Adsorption–desorption dynamics of a lattice gas with excluded distances

Each site of an infinite chain is empty (0) or holds a particle (1). There may be no pair of particles at distance 3. A configuration's weight has a factor 1/3 for each particle, 1/2 for each pair of particles at distance 1 and 3 for each pair of particles at distance 2. A particle leaves at rate 1, and an empty site fills at the rate new weight/old weight. Bound the generator's gap Δ in equilibrium.

All bounds are rounded outwards (lower ones down, upper ones up). The percentage width comes from the printed bounds, as does the percentage after “at least”, which is rounded down.

Minus the generator is H = Σhᵢ, where hᵢ flips site i (the dot), and is a projector times the sum g of its two rates:
context | 0 → 1 | 1 → 0 | g
000·000 | 1/3 | 1 | 4/3
000·010 010·000 | 1 | 1 | 2
000·100 001·000 | 1/6 | 1 | 7/6
000·110 011·000 | 1/2 | 1 | 3/2
001·100 | 1/12 | 1 | 13/12
010·010 | 3 | 1 | 4
Elsewhere its value is forced.
The moves connect all fillings of 4 or more sites, so only constants are invariant.

Path coupling gives Δ ≥ κ if a one-site difference between two copies always heals faster, by κ, than it spreads. It spreads to a neighbour at the difference of that neighbour's two flip rates. The worst contexts, one for each net rate:
context | healing rate | spreading rates at offsets −3,−2,−1,1,2,3 | net
001000·000101 | 4/3 | 1/6, 2, 0, 0, 2, 0 | −17/6
000001·100010 | 13/12 | 1, 0, 0, 0, 0, 3 | −35/12
001000·000100 | 4/3 | 1/6, 2, 0, 0, 2, 1/6 | −3
010000·100010 | 7/6 | 1, 0, 1/2, 0, 0, 3 | −10/3
010001·100010 | 13/12 | 3, 0, 0, 0, 0, 3 | −59/12
So it fails.

On 2 free sites (in parentheses) between fixed ones, the nonzero blocks of H are
000(00,01,10,11)000: [[4,−2,−2,0], [−6,7,0,−1], [−6,0,7,−1], [0,−6,−6,12]]/6, characteristic polynomial x(6x − 7)(18x² − 69x + 62), eigenvalues 0, 7/6, (23 − √33)/12, (23 + √33)/12
000(00,10)001 (and 1 more with this spectrum): [[1,−1], [−3,3]]/3, eigenvalues 0, 4/3
000(00,01)010 (and 5 more with this spectrum): [[1,−1], [−1,1]], eigenvalues 0, 2
000(00,01,10,11)100 (and 1 more with this spectrum): [[14,−2,−12,0], [−12,18,0,−6], [−12,0,13,−1], [0,−12,−12,24]]/12, characteristic polynomial x(144x³ − 828x² + 1496x − 837), eigenvalues 0, 1.11, 1.94, 2.70
000(00,01)110 (and 3 more with this spectrum): [[1,−1], [−2,2]]/2, eigenvalues 0, 3/2
001(00,10)001 (and 1 more with this spectrum): [[1,−1], [−6,6]]/6, eigenvalues 0, 7/6
001(00,01)010 (and 3 more with this spectrum): [[3,−3], [−1,1]], eigenvalues 0, 4

On 3 free sites, the slowest blocks of H are
000(000,001,010,011,100,101,110,111)000: [[12,−4,−4,0,−4,0,0,0], [−12,26,0,−2,0,−12,0,0], [−12,0,16,−2,0,0,−2,0], [0,−12,−12,30,0,0,0,−6], [−12,0,0,0,26,−12,−2,0], [0,−12,0,0,−12,25,0,−1], [0,0,−12,0,−12,0,30,−6], [0,0,0,−12,0,−12,−12,36]]/12, characteristic polynomial x(12x² − 56x + 63)(432x⁵ − 5220x⁴ + 23712x³ − 50225x² + 49407x − 18067), eigenvalues 0, 0.975, 1.40, (14 − √7)/6, 2.19, …
000(000,010,100,110)001 (and 1 more with this spectrum): [[4,−2,−2,0], [−6,7,0,−1], [−6,0,7,−1], [0,−6,−6,12]]/6, characteristic polynomial x(6x − 7)(18x² − 69x + 62), eigenvalues 0, 7/6, (23 − √33)/12, (23 + √33)/12
000(000,001,010,011)100 (and 3 more with this spectrum): [[14,−2,−12,0], [−12,18,0,−6], [−12,0,13,−1], [0,−12,−12,24]]/12, characteristic polynomial x(144x³ − 828x² + 1496x − 837), eigenvalues 0, 1.11, 1.94, 2.70

The transfer matrix on 000, 001, 010, 011, 100, 101, 110, 111 is [[6,2,0,0,0,0,0,0], [0,0,6,1,0,0,0,0], [0,0,0,0,6,6,0,0], [0,0,0,0,0,0,6,3], [6,0,0,0,0,0,0,0], [0,0,6,0,0,0,0,0], [0,0,0,0,6,0,0,0], [0,0,0,0,0,0,6,0]]/6. From 36x⁸ − 36x⁷ − 36x⁶ + 36x⁵ − 12x⁴ − 2x³ − x² + 2x + 1 = 0 its top eigenvalue is 1.338, with left vector (1, 0.2490, 0.4212, 0.03101, 0.3384, 0.3147, 0.03183, 0.01158) and right (1, 1.015, 1.264, 0.5729, 0.7471, 0.9440, 0.5582, 0.4171). Unrounded, these give P(0000) = 0.315, P(0001) = 0.106, P(0010) = 0.0990, P(0011) = 0.00748, P(0100) = 0.0990, P(0101) = 0.125, P(0110) = 0.00545, P(0111) = 0.00203, P(1000) = 0.106, P(1010) = 0.125, P(1100) = 0.00748, P(1110) = 0.00203, which add up to 1 before rounding.

Upper bounds. A test function Σₓe^(ikx)uₓ gives Δ ≤ f/S, its Dirichlet form over its variance, per site. Below, [w] is 1 where the string w occurs and 0 elsewhere. For u = [0] at k = π, f sums probability × rate × |change|² over one direction of each move that contributes: (1→0) 0.241 × 1 × 1. S is the Fourier sum of the covariances at all distances, and both come from unrounded values. The best few distinct bounds from each length of string, with k the best multiple of π/2 or π/3 for each u:
u | mean | covariance at distance 0, 1, … | k | S | f | Δ ≤
[0] | 0.759 | 0.183, −0.0486, 0.0690 | π | 0.952 | 0.241 | 0.254
[00] | 0.527 | 0.249, 0.143, 0.0363 | 0 | 0.596 | 0.911 | 1.53
[01] | 0.232 | 0.178, −0.0536, 0.0715 | π | 0.957 | 0.256 | 0.268
[010] | 0.224 | 0.174, −0.0502, 0.0749 | π | 0.947 | 0.243 | 0.257
[101] | 0.125 | 0.109, −0.0156, 0.0542 | π | 0.490 | 0.392 | 0.800
[0101] | 0.125 | 0.109, −0.0156, 0.0542, −0.0156 | π | 0.490 | 0.392 | 0.800
Optimizing u on 4, 5, 6, 7, 9 sites (4, 6, 9, 18, 50 parameters, 0.06 s) gives Δ ≤ 0.200, 0.195, 0.195, 0.192, 0.192 at k = π.

Lower bounds. Let εₘ be the least nonzero level of m consecutive terms with the worst fixed boundary. Terms more than 3 apart commute, so their products are ≥ 0, and ‖h‖ ≤ 4. Squaring the block and adding its translates, as Knabe did, then gives Δ ≥ (mεₘ − 3² × 4)/(m − 3), which no length below makes positive. More flexibly, a semidefinite program makes Σᵢⱼhᵢhⱼ/(m − |i − j|) − γΣhᵢ/m + Y⊗1 − 1⊗Y ≥ 0 on the block, where Y acts on the excited states of m − 1 terms, within each class of strings that they connect. Over all translates Y cancels and only distant products are missing, so H² ≥ γH and Δ ≥ γ.
m | largest matrix | εₘ ≥ | that boundary | unknowns in Y | γ | seconds
4 | 12 | 0.7227 | 000…000 | 109 | fails (≈ −0.061) | 0.09
5 | 18 | 0.6087 | 000…000 | 341 | fails (≈ −0.0065) | 0.1
6 | 27 | 0.5066 | 000…000 | 974 | 0.0165 | 0.6
7 | 45 | 0.4504 | 000…000 | 2660 | 0.148 | 4
8 | 75 | 0.4021 | 000…000 | 7198 | 0.161 | 60
9 | 125 | 0.3722 | 000…000 | – | not run | 0.1

What mattered at m = 6. Each version of that inequality is limited by a worst block state (uncertified), whose products at distance 0, 1, … add up to about the best γ, in units of its energy. With Y = 0 it has 22, ≈0, 28, 28, ≈0, 22% of its energy on successive terms, whereas Y forces equal shares.
version | % of its energy in the leading contexts | products by distance | γ
Y = 0 | 000·010: 35, 010·000: 35, 000·000: 23, 010·010: 3, the rest: 4 | 1.877, −0.046, −0.514, −1.575, ≈0, ≈0 | none
no products beyond distance 3 | 000·000: 46, 000·010: 18, 010·000: 18, 000·100: 6, the rest: 12 | 1.5970, −0.1746, −0.5525, −0.8544 | 0.0154
full | 000·000: 44, 000·010: 20, 010·000: 20, 000·100: 5, the rest: 11 | 1.6148, −0.1663, −0.5660, −0.8659, ≈0, ≈0 | 0.0165

So 0.161 ≤ Δ ≤ 0.192, a width of 16% of the upper bound. The level ε₉ exceeds Δ by at least 93%.